How much frustration a ferromagnet on a modulated body-centred cubic lattice survives, J = (−1, J₂)

Spins 1/2 sit on an infinite body-centred cubic lattice with a periodic pattern of couplings. Its 3D cell has four sites (A1 to A4), and A2(0,−1,0) is A2 shifted by (0,−1,0) cells. Each cell's 16 bonds form two symmetry classes:
class 1, J₁ = −1: A1–A2, A1–A2(0,−1,0), A1–A4, A1–A4(−1,0,0), A2–A3, A2–A3(−1,0,0), A3–A4(0,0,1), A3–A4(0,1,1) (making a connected net)
class 2, J₂ > 0: A1–A2(−1,0,0), A1–A2(−1,−1,0), A1–A4(0,−1,0), A1–A4(−1,−1,0), A2–A3(0,−1,0), A2–A3(−1,−1,0), A3–A4(1,0,1), A3–A4(1,1,1) (making a connected net)
H = Σ J Sᵢ·Sⱼ counts each bond once, with ħ = 1. Bound J₂*, the largest J₂ at which the fully polarized state is a ground state.

Bounds are rounded outwards (lower ones down, upper ones up). Gaps come from the printed bounds.

Let p₁, p₂ average the singlet projector Π = 1/4 − S·S by class. A cell's energy exceeds the polarized state's by 8p₁ − 8J₂p₂. Three spins obey aΠ₁₂ + bΠ₂₃ ≥ Π₁₃/(1/a + 1/b) for a, b > 0, like conductances in series. The path A1–A4(−1,0,0)–A1(−1,0,0)–A2(−1,0,0) spans a class-2 bond. Sharing each ferromagnetic coupling among that path's symmetry copies gives 1/3 to each of its three class-1 bonds. So J₂* ≥ 1/(3 × 3) = 1/9.

To test magnons of long wavelength, tilt the spins by small angles proportional to u = 0, 5, 3, −2 on A1, A2, A3, A4, growing by 0, 10 and 0 per cell along the axes. A bond's Π is then proportional to (Δu)², and by class Σ(Δu)² is 4 × 2² + 4 × 5² = 116 and 4 × 5² + 4 × 12² = 676. So J₂* ≤ 116/676 = 29/169 < 0.172.

A search for compact bound states of two, three or four magnons found none that beats one magnon.

Spread the coefficients of 8p₁ − 8J₂p₂ over a cluster to make an operator W, perhaps with added terms whose weights cancel over equivalent places. If W ≥ 0, then summing its symmetry copies shows that no state lies below the polarized one, so J₂* ≥ J₂. Here is one of 50 clusters tried with tuned weights, the best trade-off of bound and simplicity in its size range:
I, a square with two of its 20 neighbours: A1, A2, A1(1,0,0), A2(0,−1,0), A3(−1,−1,0), A4
The table has the best J₂ at which a search by Newton's method certified each, to 0.001, with the number of free weights in brackets.
cluster | sites | equal weights | tuned weights | added pair terms | added four-site terms | gap relative to 0.172 | seconds
I | 6 | 0.119 | 0.139 (6) | 0.171 (8) | 0.171 (11) | 0.58% | 0.3

At J₂ = 0.13, number the sites of I from 1 to 6 and share out these weights evenly:
Π, class 1, total 8: 1.6 over 1–2; 1.7 over 1–4; 1.8 over 1–6; 1.8 over 3–6; 1.1 over 4–5
Π, class 2, total −1.04: −0.34 over 2–3; −0.4 over 2–5; −0.3 over 3–4
Interval Cholesky factorization proves W ≥ 0.0080 outside the polarized multiplet, where it vanishes, so J₂* ≥ 0.13. The table's 0.139 comes from a separate certificate at that J₂, with the weights tuned to seven decimals.

The best lower bound is the table's entry for I with added pair terms, whose certificate isn't printed. So 0.171 ≤ J₂* ≤ 0.172. The two sides are only 0.001 apart.